A moment hierarchy for spins 1/2 on a polyhedron of 8 triangles, 4 quadrilaterals and 4 hexagons

All 18 sites have spin s = 1/2. H = Σ J Sᵢ·Sⱼ over 32 bonds:
J = 1 on the path 1–2–…–18, 1–6, 1–7, 2–14, 3–16, 3–17, 4–17, 5–9, 6–8, 7–12, 8–11, 9–11, 10–18, 13–15, 14–16, 15–18
It has 262,144 states and 8 site symmetries. Enclose its ground-state energy E₀.

Bounds are rounded outwards (lower ones down, upper ones up). Gaps and percentages come from the printed bounds.

Luttinger–Tisza. As a matrix, J + diag(μ) ⪰ 0 for μ = 3 on {1,2,4,5,10,12,13,18}, 2 on {3,6,7,9,11,14,15,17} and 4 on {8,16}. Then H + ½Σ μSᵢ² is a sum of squares, and E₀ ≥ −½Σ μ s(s+1) = −½(8×3×0.75 + 8×2×0.75 + 2×4×0.75) ≥ −18.0000. With s² instead, unentangled states have ⟨H⟩ ≥ −6.0000.

Or split H into solvable pieces and their symmetry images, and add up the minima. S(A) sums the spins on the sites A:
  S₈·S(6,7,9,11) ≥ −(1/2)×(2 + 1) = −1.5; likewise S₁₆·S(3,14,15,17)
  S₂·S(1,3,14) ≥ −(1/2)×(3/2 + 1) = −1.25; likewise S₅·S(4,6,9), S₁₂·S(7,11,13) and S₁₈·S(10,15,17)
  0.5 S(1,6,7)² ≥ 0.5×(1/2)×(3/2) = 0.375; likewise S(3,4,17)², S(9,10,11)² and S(13,14,15)²
Subtract the squares' s(s+1) terms, 6×0.75 = 4.5. So E₀ ≥ −2×1.5 − 4×1.25 + 4×0.375 − 4.5 = −11. Luttinger–Tisza's optimum would make S₈·S(6,7,9,11) ≈ −3.0, below its minimum.

Singlets on 1–6, 2–3, 4–17, 5–9, 7–12, 8–11, 10–18, 13–15, 14–16 give E₀ ≤ −9×0.75 = −6.75.

Matrix-product states of spin 0 keeping 10, 30, 100 and 126 multiplets (2 s) certify E₀ ≤ −9.6454, −9.6928, −9.6932 and −9.6932. From below, minimize ⟨H⟩ over moments that obey ⟨O†O⟩ ≥ 0 for O in a growing span of operators, and two commutator conditions that any ground state meets. Quadratics are Sᵢ·Sⱼ, Sᵢ×Sⱼ and the symmetric traceless tensors SᵢᵃSⱼᵇ. Gaps are relative to the best trial energy, −9.6932:
  the identity and the 18 spins, which is Luttinger–Tisza with the best μ (28 moments, <0.1 s): E₀ ≥ −18.0000, gap 86%
  + quadratics on the 32 bonds (204 moments, 0.1 s): E₀ ≥ −10.2391, gap 5.6%
  + quadratics on 80 pairs within distance 2 (851 moments, 0.7 s): E₀ ≥ −10.1022, gap 4.2%
  + quadratics on all 153 pairs (1260 moments, 3 s): E₀ ≥ −9.9110, gap 2.2%
  + ⟨[H, Sᵢ·Sⱼ×Sₖ]⟩ = 0 (1260 moments, 3 s): E₀ ≥ −9.8955, gap 2.1%
  + ⟨[O†, [H, O]]⟩ ≥ 0 (1260 moments, 12 s): E₀ ≥ −9.8302, gap 1.4%
  + Sᵢ(Sⱼ·Sₖ) and Sᵢ·Sⱼ×Sₖ on connected sites (3974 moments, 38 s): E₀ ≥ −9.7334, gap 0.41%
So −0.54075 ≤ E₀/18 ≤ −0.53851. Entanglement gains at least −6 + 9.6932 = 3.6932, and the enclosure's width, 0.0402, is 1.1% of that.

The quadratics gain 8.089 in reaching −9.9110. That bound falls to −10.0445 (2% of the gain lost) without Sᵢ·Sⱼ, falls to −10.0055 (1% of the gain lost) without Sᵢ×Sⱼ and falls to −9.9217 (under 1% of the gain lost) without the tensors.

Uncertified mean ⟨Sᵢ·Sⱼ⟩ in the last relaxation (trial state in brackets), for 55 of the 153 pairs:
  distance 1: −0.324 (−0.322) on 4 pairs like 1–2, −0.383 (−0.382) on 8 pairs like 1–6, −0.415 (−0.414) on 8 pairs like 2–3, −0.343 (−0.342) on 8 pairs like 3–16, 0.172 (0.175) on 4 pairs like 3–17
  distance 2: 0.175 (0.173) on 8 pairs like 1–3, 0.174 (0.173) on 8 pairs like 1–5
  distance 3: −0.178 (−0.177) on 4 pairs like 1–4
  distance 4: 0.150 (0.150) on 2 pairs like 1–10
  distance 5: −0.107 (−0.111) on 8–16
The pieces' gap of 13% arises as the trial state's unrounded correlations give S₈·S(6,7,9,11) ≈ −1.37 against −1.5, S₂·S(1,3,14) ≈ −1.15 against −1.25 and 0.5 S(1,6,7)² ≈ 0.54 against 0.375.

With ⟨H⟩ at most the trial energy, quadratics and commutators certify that in any ground state ⟨Sᵢ·Sⱼ⟩, averaged over the 4 pairs like 3–17, is in [0.01, 0.202], out of [−0.75, 0.25]. Likewise S(S+1) ≤ 0.9, so the total spin is 0.